The mixture A₅B₂ in a three-dimensional trap, with Gaussian forces

Five bosons A of mass 1 and two bosons B of mass 2 move in ℝ³, each with p²/2m + ½mx² (ħ = ω = 1). A pair at distance r has V = 0 for AA, V = 0.2 exp(−r²/4) for AB and V = 0.4 exp(−r²/4) for BB. E is the ground-state energy.

Bounds, including those on the pairs' levels, are rounded outwards (lower ones down, upper ones up). The gap and percentages come from the printed numbers.

The total mass is 5 + 4 = 9. Post's identity makes H − 3/2 a sum of pair terms ½wp² + ½kr² + V, with k = mm′/9 and w = (m + m′)²/(9mm′). Bazley's projection certifies their levels.
pair | number | k | w | √(wk) | first order | level ≥
AA | 10 | 1/9 | 4/9 | 0.2222 | 0.3333 + 0 | 0.3333
AB | 10 | 2/9 | 1/2 | 0.3333 | 0.5000 + 0.1240 | 0.6212
BB | 1 | 4/9 | 4/9 | 0.44444 | 0.6667 + 0.2862 | 0.9467
So E ≥ 1.5 + 10 × 0.3333 + 10 × 0.6212 + 0.9467 = 11.9917.

The internal kinetic energy of A₅ and B₂ can be reshared, since any normalized mix of pᵢ − P/N, pⱼ − P′/N′ and two species' relative momentum is conjugate to r, with P and P′ their total momenta. A share s from N bosons of total mass M gives like pairs w = 4s/M, and n unlike pairs √w = Σ√(s(N − 1)²/Mn) + √((M + M′)²/9MM′n). A gives 0.61 (was 5/9) to AA and 0.39 (was 4/9) to AB; B gives 0.57 (was 5/9) to AB and 0.43 (was 4/9) to BB (0.23 s to optimize).
pair | w, rounded down | √(wk) | first order | level ≥
AA | 0.61 × 4/5 ≥ 0.48800 | 0.23286 | 0.3493 + 0 | 0.3492
AB | [√(0.39 × 8/25) + √(0.57 × 1/40) + √(9/200)]² ≥ 0.46891 | 0.3228 | 0.4842 + 0.1257 | 0.6070
BB | 0.43 × 1 ≥ 0.43000 | 0.43716 | 0.6557 + 0.2876 | 0.9372
Now E ≥ 1.5 + 10 × 0.3492 + 10 × 0.6070 + 0.9372 = 11.9992.

From above take exp(−½Σar²), with a = 0.11 for AA, 0.2 for AB and 0.39 for BB. A pair has ⟨r²⟩ = (3/2)R and ⟨exp(−r²/4)⟩ = (1 + R/4)^(−3/2), where R is its resistance in a network of conductances a. Modes within A have stiffness 5 × 0.11 + 2 × 0.2 = 0.95 and within B have stiffness 5 × 0.2 + 2 × 0.39 = 1.78. Energies are rounded up.
pair | R | (3/4)a(1/m + 1/m′) | (3/4)kR | ⟨V⟩ | all such pairs
AA | 2/0.95 ≈ 2.10526 | 0.165000 | 0.175439 | 0 | 3.404390
AB | (4/5)/0.95 + (1/2)/1.78 + 1/2.000 ≈ 1.623004 | 0.225000 | 0.270501 | 0.119997 | 6.154980
BB | 2/1.78 ≈ 1.123596 | 0.292500 | 0.374532 | 0.275923 | 0.942955
With the centre of mass, E ≤ 12.0024.

So 11.9992 ≤ E ≤ 12.0024. The gap 0.0032 is 0.22% of the trial state's Σ|⟨V⟩| = 1.48, and resharing closed 70% of Post's. Gaussians of the unrounded widths overshoot the reshared levels by totals of 0.0009 for AA, 0.0018 for AB and 0.0003 for BB, leaving 0.0002 for the trial state's extra kinetic energy and rounding.

Changing only AB gives:
V for AB | A's share to AB | Post | reshared | upper
−0.2 exp(−r²/4) | 0.49 | 9.512 | 9.529 | 9.534
0.1 exp(−r²/4) | 0.42 | 11.392 | 11.395 | 11.398
0.4 exp(−r²/4) | 0.34 | 13.141 | 13.174 | 13.186